Temple's bound for H₈⁷⁺ as a piece of the triangular lattice

Nuclei 1–8, each of charge 1, are fixed in the xy plane at (0,1), (2,1), (4,1), (4,3), (5,0), (5,2), (7,2) and (9,2), with x in units of 1 and y in units of √3. An electron in ℝ³, at distances r₁, …, r₈ from them, has H = −½Δ − 1/r₁ − … − 1/r₈ in atomic units. We enclose its ground energy E from a trial function's mean ⟨H⟩ and variance σ².

Bounds are rounded outwards (lower ones down, upper ones up), and gaps come from the printed numbers. Each basis's ⟨H⟩ and Eckart's numerator are rounded up, and ρ and Eckart's denominator down.

The point group C₂h makes the sites within {1,8}, {2,7}, {3,6} and {4,5} equivalent. The distances, which the sums use unrounded, are
site | to 1 | to 2 | to 3 | to 4 | to 5 | to 6 | to 7 | to 8 | others' charge/distance, summed | ⟨H⟩ in its 1s orbital
1 | 0 | 2 | 4 | 5.29 | 5.29 | 5.29 | 7.21 | 9.17 | 1.56 | −2.04
2 | 2 | 0 | 2 | 4 | 3.46 | 3.46 | 5.29 | 7.21 | 2.16 | −2.60
3 | 4 | 2 | 0 | 3.46 | 2 | 2 | 3.46 | 5.29 | 2.52 | −2.93
4 | 5.29 | 4 | 3.46 | 0 | 5.29 | 2 | 3.46 | 5.29 | 1.89 | −2.36

The ground state has no node, so the group leaves it unchanged, and all trial functions below are invariant too. If ρ is at most the next level of that symmetry, then ⟨(H−E)(H−ρ)⟩ ≥ 0, so E ≥ ⟨H⟩ − σ²/(ρ − ⟨H⟩) once ⟨H⟩ < ρ. Birman–Schwinger with N Sturmian shells on each of the 8 sites and a bounded tail certifies these floors under the first three such levels:
N | lowest | second | third | time
2 | −5.61 | −5.58 | −5.55 | 50 ms
4 | −3.48 | −3.17 | −3.00 | 60 ms
6 | −3.19 | −2.66 | −2.40 | 0.1 s
8 | −3.13 | −2.54 | −2.27 | 0.4 s
12 | −3.113 | −2.481 | −2.226 | 4.1 s
So take ρ = −2.49.

As a first trial function u, add up
−e^(−0.15rᵢ²) + 3e^(−1.2rᵢ²) for i = 2,7;
3e^(−0.15rᵢ²) + 10e^(−1.2rᵢ²) for i = 3,6;
−e^(−0.15rᵢ²) + 2e^(−1.2rᵢ²) for i = 4,5.
With T = −½Δ and V = T − H, normalized u has ⟨T⟩ = 0.667, ⟨V⟩ = 3.698, ‖Tu‖² = 1.401, 2⟨Tu,Vu⟩ = 6.508 and ⟨V²⟩ = 14.949. So ⟨H⟩ is in [−3.031, −3.030] and σ² = ‖Hu‖² − ⟨H⟩² ≈ 1.401 − 6.508 + 14.949 − 9.185, from unrounded integrals, is at most 0.657, which gives E ≥ −3.031 − 0.657/0.54 ≥ −4.25.

Now give each site Gaussians with exponents 0.03×2.5ʲ, j = 0–31 for s, 1–10 for p, 1–6 for d and 2–4 for f, and keep their combinations of that symmetry; the interval integrals take 62 s. Temple uses the Ritz vector, and Lehmann's bound is Temple's maximized over the basis, which grows in j or in angular momentum, whichever gives the smaller σ². The split is the percentage of σ² within 0.1 of a site, from 0.1 to 1, and beyond 1 (uncertified).
basis | size | ⟨H⟩ | σ² ≤ | split | Temple | Lehmann | its gap/(−E)
s, j≤3 | 16 | −3.045 | 0.467 | 36/54/10 | −3.89 | −3.80 | 24%
s, j≤6 | 28 | −3.097 | 0.274 | 81/16/3 | −3.55 | −3.48 | 12%
s, j≤10 | 44 | −3.099 | 0.0678 | 72/15/13 | −3.22 | −3.21 | 3.6%
s, j≤15 | 64 | −3.0993 | 0.0239 | 23/40/37 | −3.139 | −3.136 | 1.2%
sp, j≤15 | 144 | −3.1061 | 0.00909 | 58/21/21 | −3.121 | −3.120 | 0.45%
sp, j≤20 | 164 | −3.10610 | 0.00443 | 14/43/43 | −3.1133 | −3.1126 | 0.21%
spd, j≤20 | 236 | −3.10687 | 0.000718 | 74/17/9 | −3.1081 | −3.1080 | 0.036%
spd, j≤25 | 256 | −3.106874 | 0.000268 | 32/45/23 | −3.10731 | −3.10720 | 0.010%
spdf, j≤25 | 304 | −3.106886 | 9.81×10⁻⁵ | 61/21/18 | −3.10705 | −3.10702 | 0.0043%
spdf, j≤31 | 328 | −3.1068862 | 4.86×10⁻⁵ | 21/43/36 | −3.106965 | −3.106941 | 0.0018%
In the last row Temple's bound is 4.86×10⁻⁵/0.617 ≈ 7.9×10⁻⁵ under ⟨H⟩, and beats the Sturmian floor −3.113.

Raising the top exponent from 7.3 to 286 divides σ² by 4.0 and lifts Temple's bound by 0.33, while the unrounded ⟨H⟩ moves by 0.001. A missing cusp costs variance in proportion to (charge × ψ)² at the site. The best ψ has |ψ| = 0.014 at {1,8}, |ψ| = 0.14 at {2,7}, |ψ| = 0.46 at {3,6} and |ψ| = 0.099 at {4,5}, which, counting every site, predicts shares of <1%, 8%, 88% and 4%; within 0.1 of the sites, the row s, j≤6 has <1%, 8%, 87% and 4%.

Leaving out some of the 328 functions moves the two unrounded bounds as follows:
left out | ⟨H⟩ rises by | Lehmann falls by
j>10 | 6.4×10⁻⁶ | 0.075
exponents up to 0.075 | 5.5×10⁻⁷ | 2.3×10⁻⁶
p | 0.00030 | 0.0039
d | 0.00037 | 0.0031
f | 1.2×10⁻⁵ | 0.00017
those on {1,8} | 3.9×10⁻⁵ | 0.00013
those on {2,7} | 0.0038 | 0.0038
those on {3,6} | 0.056 | 0.18
those on {4,5} | 0.0020 | 0.0075

The second level's floor from N = 4, −3.17, is under E itself and can't serve as ρ. With ρ = −2.66 from N = 6, Temple's last gap would be 0.00011 in place of 7.9×10⁻⁵. Ignoring symmetry, ρ couldn't exceed the first excited level, about −2.781 (uncertified), which would widen the gap at least 1.8-fold. Lehmann's method with two levels under ρ = −2.23 gives E ≥ −3.106925. Its floor for the second level of this symmetry, with the second Ritz value, puts that level in [−2.467451, −2.467364], which is [0.63943, 0.63957] above E. By Eckart's inequality, at most (⟨H⟩ − E)/(ρ − E) ≤ 3.9×10⁻⁵/0.616 ≤ 6.4×10⁻⁵ of the last Ritz vector's squared norm lies outside the true state. Altogether −3.106925 ≤ E ≤ −3.1068862.